# What squares of pair operators can't prove: 4 electrons in 5 orbitals of carbonyl ylide with its C1–O and O–C3 bonds stretched to 2.15 Å

Carbonyl ylide (C₂H₄O, SMILES C=[O+][CH2-], with its heavy atoms numbered from the left), with its C1–O and O–C3 bonds stretched from 1.29 to 2.15 Å. We keep 4 electrons in 5 localized RHF/def2-SVP orbitals, and freeze the other 20. Filled in the mean field: 1 = σ(C1–O–C3), 2 = p(C1) − p(C3). Empty: 3 = p(C1) + p(C3), 4 = σ*(C1–O), 5 = σ*(O–C3).

H = Σ h_pq E_pq + ½ Σ (pq|rs) (E_pq E_rs − δ_qr E_ps), where E_pq = a†_p↑ a_q↑ + a†_p↓ a_q↓. It is defined by these rounded integrals, in units of 10 millihartree, with h_pq = h_qp and (pq|rs) = (qp|rs) = (rs|pq). Any others are zero.
h11 = −141, h22 = −108, h33 = −113, h44 = −118, h55 = −118, h14 = 2, h15 = 2, h45 = 5
(11|11) = 45, (11|22) = 27, (11|33) = 30, (11|44) = 41, (11|55) = 41, (22|22) = 33, (22|33) = 34, (22|44) = 30, (22|55) = 30, (33|33) = 36, (33|44) = 33, (33|55) = 33, (44|44) = 55, (44|55) = 28, (55|55) = 55
(12|12) = 1, (13|13) = 1, (14|14) = 11, (15|15) = 11, (23|23) = 19, (24|24) = 1, (25|25) = 1, (34|34) = 1, (35|35) = 1, (45|45) = 1
(11|14) = −7, (11|15) = −7, (11|45) = 3, (22|14) = 3, (22|15) = 3, (22|45) = −1, (33|14) = 2, (33|15) = 2, (44|14) = 3, (44|15) = −9, (44|23) = 13, (44|45) = 1, (55|14) = −9, (55|15) = 3, (55|23) = −13, (55|45) = 1
(12|24) = 1, (12|25) = 1, (12|34) = 1, (12|35) = −1, (13|24) = 1, (13|25) = −1, (14|15) = 3, (14|23) = 7, (14|45) = −3, (15|23) = −7, (15|45) = −3, (24|34) = 1, (25|35) = −1

Proved bounds are rounded outwards, and gaps and percentages come from the printed numbers. Means, estimates and other approximate numbers below are rounded one at a time, so a list of them can miss its exact total in the last digit, and one that shows as zero may just be small.

A lower bound L on the lowest energy E of 4 electrons is proved by writing H − L as a sum of squares |A|² = A†A, plus terms that vanish for 4 electrons. Suppose that each A is a linear combination of annihilators and products of two annihilators, or is the adjoint of one. These are the D and Q conditions on the two-electron density matrix. How high can L be? It can't exceed the mean of H under any linear rule for taking means that gives 1 the mean 1, those vanishing terms the mean 0, and each such square a nonnegative mean, even if no state has those means. The aim is to build such a rule by hand, with as low an energy as possible, and then to find a square of another type that rules it out.

## How pairs couple

The mean-field determinant Φ = |22000⟩ has the energy −2·141 − 2·108 + 45 + 33 + 4·27 − 2·1 = −314. Let P_pp = a_p↓ a_p↑ and P_pq = a_q↓ a_p↑ + a_p↓ a_q↑ remove singlet pairs, and let R_pq = (√2 a_q↑ a_p↑, a_q↓ a_p↑ + a_q↑ a_p↓, √2 a_q↓ a_p↓) remove a triplet pair. Write P12 for P_pq with p = 1 and q = 2, and so on. Each of these operators with p ≠ q is √2 times a normalized one.

H moves a normalized pair from the filled orbitals i, j to the empty orbitals a, b with the amplitude (ia|jb) + (ib|ja) for a singlet and (ia|jb) − (ib|ja) for a triplet, except that each doubly occupied orbital brings a factor 1/√2. Where that factor occurs once, we use 0.7, which keeps the numbers rational and just shrinks that excitation by 1%.

| singlet from | to 33 | to 34 | to 35 | to 44 | to 45 | to 55 |
| --- | --- | --- | --- | --- | --- | --- |
| 11 | 1 | 0 | 0 | 11 | 4.2 | 11 |
| 12 | 0 | 8 | −8 | 0 | 0 | 0 |
| 22 | 19 | 0 | 0 | 1 | 0 | 1 |

| triplet from | to 34 | to 35 | to 45 |
| --- | --- | --- | --- |
| 12 | −6 | 6 | 0 |

## A density matrix that no state has

In a real state, each excitation with the amplitude t has to be paid for with a probability t² of being excited. But pair operators can't tell whether several excitations share the same probability. Choose some filled orbitals and as many empty ones, and let Ω be Φ with all the electrons of the first moved into the second. Match the pairs in the first set one-to-one with those in the second, singlets with singlets and triplets with triplets, and let χ be the sum of those pair excitations of Φ, each with the sign that lowers the energy. Then take means with
ρ = (|Φ⟩⟨Φ| + t |χ⟩⟨Φ| + t |Φ⟩⟨χ| + t² |Ω⟩⟨Ω|)/(1 + t²).
With two or more orbitals in each set, this isn't a positive operator. But if A removes two electrons, with the vectors of coefficients x on the chosen filled pairs and y on the chosen empty ones, then |AΦ| ≥ |x|, |AΩ| ≥ |y| and |⟨Aχ|AΦ⟩| ≤ |x||y|. So the mean of |A|² is at least (|x| − t|y|)²/(1 + t²) ≥ 0. The same holds if A adds two, with x and y exchanged, and operators that add or remove one electron don't see χ at all. With v = −⟨χ|H|Φ⟩, which is the sum of the sizes of the matched amplitudes with each triplet counted three times, and Δ for the energy of Ω above Φ, the mean of H lies (2tv − t²Δ)/(1 + t²) below that in Φ. The best t makes this √(Δ²/4 + v²) − Δ/2. Of the choices that empty just one orbital, the table has only the main ones.

| emptied | filled | v for the best matching | Δ | lowering |
| --- | --- | --- | --- | --- |
| 2 | 3 | 19 | 5 | 16.66 |
| 12 | 34 | 11 + 8 + 19 + 3·6 = 56 | 73 | 30.34 |
| 12 | 35 | 11 + 8 + 19 + 3·6 = 56 | 73 | 30.34 |
| 12 | 45 | 11 + 1 = 12 | 62 | 2.24 |

The best choice has Ω = |00220⟩ and
χ = (−P44†P11 − 0.5 P34†P12 − P33†P22 + 0.5 R34†·R12) Φ.
The best t is the unrounded lowering divided by v, so take t = 0.54. The mean of H is then −314 − 39.1932/1.2916 ≤ −344.34, and no proof from these squares can give a higher L.

For comparison, diagonalizing gives E ≈ −335.16, and solving the semidefinite program shows that the best such proof gives L ≈ −377.84 (both computed, not proved). So the true correlation energy is about 21.16, these squares allow 63.84, and ρ accounts for 22% of the difference.

## Looking for a square that it makes negative

The flaw in ρ is that one rare event, Ω, supports many excitations at once. An operator that undoes one electron's excitation can see that, because it meets every pair excitation that this electron is part of. So try squares of A + Σ c B, where A is E_ia, or the spin vector S_ia = ½ a_i† σ a_a with σ the Pauli matrices, and each B is an excitation E_bj or S_bj. Here i and j are among the orbitals that Ω empties, and a and b among those that it fills. Leaving out the factor 1/(1 + t²), the mean of |E_ia|² is 2t², from Ω, that of |E_bj|² is 2, from Φ, and that of E_ia†E_bj is t m, where m = ⟨χ|E_ai E_bj|Φ⟩. Different B have no cross terms. The best coefficients are therefore c = −t m/2, and leave (2 − Σ m²/2) t². For spin vectors, with m = ⟨χ|S_ai·S_bj|Φ⟩, each 2 becomes 1.5.

| A | m | lowest mean, divided by t² |
| --- | --- | --- |
| E14 | −2 with E41, −4 with E32 | −8.00 |
| E23 | −4 with E41, −2 with E32 | −8.00 |

The lowest mean is exactly zero for the other choices of A, which are E13, E24, S13, S14, S23 and S24.

So ρ fails the G condition. Take the square |E14 + 0.54 E41 + 1.08 E32|². Its values in Φ, between Φ and χ, and in Ω are 2.916, −5.4 and 2, so its mean is
(2.916 − 10.8 t + 2 t²)/(1 + t²) ≈ −1.8.
A square can't have a negative mean in any state, so no state, pure or mixed, has the one- and two-electron density matrices of ρ.

## What such squares add to the proof

A square can raise L only if it is negative under every rule that reaches L, and it stays useful in a tight proof only if it is nearly zero in the true ground state. These can pull apart, so beside each of the most negative ones, up to five in all, try the same operators with the coefficients that make it smallest in the ground state. The last column is the rise in the best L when that one square is allowed too (computed, not proved).

| operator to square | mean with ρ | mean in the ground state | rise in L |
| --- | --- | --- | --- |
| E14 + 0.54 E41 + 1.08 E32 | −1.806 | 1.539 | 0.27 |
| E14 + 0.16 E41 + 0.03 E32 | 0.125 | 0.006 | 0.00 |
| E23 + 1.08 E41 + 0.54 E32 | −1.806 | 2.193 | 0.00 |
| E23 + 0.01 E41 + 0.83 E32 | 0.097 | 0.006 | 0.00 |

## Result

It is proved that squares of pair operators alone can't give a bound above −344.34 for this Hamiltonian, which is about 92 millihartree below the computed E. With all the squares in the last table they would give about −377.57, and with every square of a one-electron operator (the full G condition) about −338.11.

# The same method for 4 electrons in 5 orbitals of carbonyl ylide with its C1–O and O–C3 bonds stretched to 2.55 Å

Carbonyl ylide (C₂H₄O, SMILES C=[O+][CH2-], with its heavy atoms numbered from the left), with its C1–O and O–C3 bonds stretched from 1.29 to 2.55 Å. We keep 4 electrons in 5 localized RHF/def2-SVP orbitals, and freeze the other 20. Filled in the mean field: 1 = σ(C1–O–C3), 2 = p(C1) − p(C3). Empty: 3 = p(C1) + p(C3), 4 = σ*(C1–O), 5 = σ*(O–C3).

H = Σ h_pq E_pq + ½ Σ (pq|rs) (E_pq E_rs − δ_qr E_ps), where E_pq = a†_p↑ a_q↑ + a†_p↓ a_q↓. It is defined by these rounded integrals, in units of 10 millihartree, with h_pq = h_qp and (pq|rs) = (qp|rs) = (rs|pq). Any others are zero.
h11 = −117, h22 = −104, h33 = −106, h44 = −106, h55 = −106, h14 = −4, h15 = −4, h45 = 7
(11|11) = 33, (11|22) = 26, (11|33) = 27, (11|44) = 35, (11|55) = 35, (22|22) = 31, (22|33) = 33, (22|44) = 27, (22|55) = 27, (33|33) = 36, (33|44) = 29, (33|55) = 29, (44|44) = 49, (44|55) = 29, (55|55) = 49
(12|12) = 1, (13|13) = 1, (14|14) = 13, (15|15) = 13, (23|23) = 22, (24|24) = 1, (25|25) = 1, (34|34) = 1, (35|35) = 1, (45|45) = 5
(11|14) = −3, (11|15) = −3, (11|45) = 3, (22|14) = 4, (22|15) = 4, (22|45) = −3, (33|14) = 4, (33|15) = 4, (33|45) = −3, (44|14) = 4, (44|15) = −11, (44|23) = 12, (44|45) = 3, (55|14) = −11, (55|15) = 4, (55|23) = −12, (55|45) = 3
(12|24) = 1, (12|25) = 1, (12|34) = 1, (12|35) = −1, (13|24) = 1, (13|25) = −1, (13|34) = 1, (13|35) = 1, (14|15) = 1, (14|23) = 10, (14|45) = −6, (15|23) = −10, (15|45) = −6, (24|34) = 1, (25|35) = −1

A lower bound L on the lowest energy E of 4 electrons is proved by writing H − L as a sum of squares |A|² = A†A, plus terms that vanish for 4 electrons. Suppose that each A is a linear combination of annihilators and products of two annihilators, or is the adjoint of one.

## How pairs couple

The mean-field determinant Φ = |22000⟩ has the energy −2·117 − 2·104 + 33 + 31 + 4·26 − 2·1 = −276.

| singlet from | to 33 | to 34 | to 35 | to 44 | to 45 | to 55 |
| --- | --- | --- | --- | --- | --- | --- |
| 11 | 1 | 0 | 0 | 13 | 1.4 | 13 |
| 12 | 0 | 11 | −11 | 0 | 0 | 0 |
| 22 | 22 | 0 | 0 | 1 | 0 | 1 |

| triplet from | to 34 | to 35 | to 45 |
| --- | --- | --- | --- |
| 12 | −9 | 9 | 0 |

## A density matrix that no state has

Of the choices that empty just one orbital, the table has only the main ones.

| emptied | filled | v for the best matching | Δ | lowering |
| --- | --- | --- | --- | --- |
| 2 | 3 | 22 | 5 | 19.64 |
| 12 | 34 | 13 + 11 + 22 + 3·9 = 73 | 51 | 51.83 |
| 12 | 35 | 13 + 11 + 22 + 3·9 = 73 | 51 | 51.83 |
| 12 | 45 | 13 + 1 = 14 | 56 | 3.30 |

The best choice has Ω = |00220⟩ and
χ = (−P44†P11 − 0.5 P34†P12 − P33†P22 + 0.5 R34†·R12) Φ.
The best t is the unrounded lowering divided by v, so take t = 0.71. The mean of H is then −276 − 77.9509/1.5041 ≤ −327.82, and no proof from these squares can give a higher L.

For comparison, diagonalizing gives E ≈ −303.61, and solving the semidefinite program shows that the best such proof gives L ≈ −365.96 (both computed, not proved). So the true correlation energy is about 27.61, these squares allow 89.96, and ρ accounts for 39% of the difference.

## Looking for a square that it makes negative

| A | m | lowest mean, divided by t² |
| --- | --- | --- |
| E14 | −2 with E41, −4 with E32 | −8.00 |
| E23 | −4 with E41, −2 with E32 | −8.00 |

The lowest mean is exactly zero for the other choices of A, which are E13, E24, S13, S14, S23 and S24.

So ρ fails the G condition. Take the square |E14 + 0.71 E41 + 1.42 E32|². Its values in Φ, between Φ and χ, and in Ω are 5.041, −7.1 and 2, so its mean is
(5.041 − 14.2 t + 2 t²)/(1 + t²) ≈ −2.7.
A square can't have a negative mean in any state, so no state, pure or mixed, has the one- and two-electron density matrices of ρ.

## What such squares add to the proof

The last column is the rise in the best L when that one square is allowed too (computed, not proved).

| operator to square | mean with ρ | mean in the ground state | rise in L |
| --- | --- | --- | --- |
| E14 + 0.71 E41 + 1.42 E32 | −2.681 | 2.401 | 1.58 |
| E14 + 0.24 E41 + 0.04 E32 | 0.145 | 0.020 | 0.00 |
| E23 + 1.42 E41 + 0.71 E32 | −2.681 | 3.177 | 2.11 |
| E23 + 0.01 E41 + 0.83 E32 | −0.018 | 0.008 | 0.00 |

## Result

It is proved that squares of pair operators alone can't give a bound above −327.82 for this Hamiltonian, which is about 242 millihartree below the computed E. With all the squares in the last table they would give about −363.07, and with every square of a one-electron operator (the full G condition) about −306.86.

# The same method for 4 electrons in 5 orbitals of carbonyl ylide with its C1–O and O–C3 bonds stretched to 3.15 Å

Carbonyl ylide (C₂H₄O, SMILES C=[O+][CH2-], with its heavy atoms numbered from the left), with its C1–O and O–C3 bonds stretched from 1.29 to 3.15 Å. It lies in the yz plane. We keep 4 electrons in 5 localized RHF/def2-SVP orbitals, and freeze the other 20. Filled in the mean field: 1 = sp(C1) − sp(C3), 2 = px(C1) − px(C3). Empty: 3 = px(C1) + px(C3), 4 = p(C1) − p(C3), 5 = py(O).

H = Σ h_pq E_pq + ½ Σ (pq|rs) (E_pq E_rs − δ_qr E_ps), where E_pq = a†_p↑ a_q↑ + a†_p↓ a_q↓. It is defined by these rounded integrals, in units of 10 millihartree, with h_pq = h_qp and (pq|rs) = (qp|rs) = (rs|pq). Any others are zero.
h11 = −106, h22 = −101, h33 = −104, h44 = −110, h55 = −71, h15 = −9
(11|11) = 28, (11|22) = 26, (11|33) = 28, (11|44) = 32, (11|55) = 24, (22|22) = 30, (22|33) = 32, (22|44) = 30, (22|55) = 18, (33|33) = 35, (33|44) = 32, (33|55) = 18, (44|44) = 37, (44|55) = 21, (55|55) = 70
(12|12) = 1, (13|13) = 1, (14|14) = 19, (15|15) = 5, (23|23) = 23, (24|24) = 2, (34|34) = 2, (45|45) = 3
(11|15) = 2, (22|15) = 4, (33|15) = 4, (44|15) = 5, (55|15) = −14
(12|34) = 2, (13|24) = 1, (13|35) = 1, (14|23) = 18, (14|45) = 7, (23|45) = 7, (24|35) = 1, (25|34) = 1

A lower bound L on the lowest energy E of 4 electrons is proved by writing H − L as a sum of squares |A|² = A†A, plus terms that vanish for 4 electrons. Suppose that each A is a linear combination of annihilators and products of two annihilators, or is the adjoint of one.

## How pairs couple

The mean-field determinant Φ = |22000⟩ has the energy −2·106 − 2·101 + 28 + 30 + 4·26 − 2·1 = −254.

| singlet from | to 33 | to 34 | to 35 | to 44 | to 45 | to 55 |
| --- | --- | --- | --- | --- | --- | --- |
| 11 | 1 | 0 | 0 | 19 | 0 | 5 |
| 12 | 0 | 19 | 0 | 0 | 0 | 0 |
| 22 | 23 | 0 | 0 | 2 | 0 | 0 |

| triplet from | to 34 | to 35 | to 45 |
| --- | --- | --- | --- |
| 12 | −17 | 0 | 0 |

## A density matrix that no state has

Of the choices that empty just one orbital, the table has only the main ones.

| emptied | filled | v for the best matching | Δ | lowering |
| --- | --- | --- | --- | --- |
| 1 | 3 | 1 | −9 | 9.11 |
| 1 | 4 | 19 | 15 | 12.93 |
| 2 | 3 | 23 | 7 | 19.76 |
| 2 | 4 | 2 | −23 | 23.17 |
| 12 | 34 | 19 + 19 + 23 + 3·17 = 112 | 22 | 101.54 |
| 12 | 35 | 5 + 23 = 28 | 81 | 8.74 |
| 12 | 45 | 19 | 77 | 4.43 |

The best choice has Ω = |00220⟩ and
χ = (−P44†P11 − 0.5 P34†P12 − P33†P22 + 0.5 R34†·R12) Φ.
The best t is the unrounded lowering divided by v, so take t = 0.91. The mean of H is then −254 − 185.6218/1.8281 ≤ −355.53, and no proof from these squares can give a higher L.

For comparison, diagonalizing gives E ≈ −290.73, and solving the semidefinite program shows that the best such proof gives L ≈ −364.95 (both computed, not proved). So the true correlation energy is about 36.73, these squares allow 110.95, and ρ accounts for 87% of the difference.

## Looking for a square that it makes negative

| A | m | lowest mean, divided by t² |
| --- | --- | --- |
| E14 | −2 with E41, −4 with E32 | −8.00 |
| E23 | −4 with E41, −2 with E32 | −8.00 |

The lowest mean is exactly zero for the other choices of A, which are E13, E24, S13, S14, S23 and S24.

So ρ fails the G condition. Take the square |E14 + 0.91 E41 + 1.82 E32|². Its values in Φ, between Φ and χ, and in Ω are 8.281, −9.1 and 2, so its mean is
(8.281 − 18.2 t + 2 t²)/(1 + t²) ≈ −3.6.
A square can't have a negative mean in any state, so no state, pure or mixed, has the one- and two-electron density matrices of ρ.

## What such squares add to the proof

The last column is the rise in the best L when that one square is allowed too (computed, not proved).

| operator to square | mean with ρ | mean in the ground state | rise in L |
| --- | --- | --- | --- |
| E14 + 0.91 E41 + 1.82 E32 | −3.624 | 2.909 | 4.28 |
| E14 + 0.73 E41 + 0.03 E32 | −0.083 | 0.036 | 1.13 |
| E23 + 1.82 E41 + 0.91 E32 | −3.624 | 3.105 | 7.96 |
| E23 + 0.02 E41 + 0.85 E32 | −0.075 | 0.012 | 1.14 |

## Result

It is proved that squares of pair operators alone can't give a bound above −355.53 for this Hamiltonian, which is about 648 millihartree below the computed E. With all the squares in the last table they would give about −342.03, and with every square of a one-electron operator (the full G condition) about −291.89.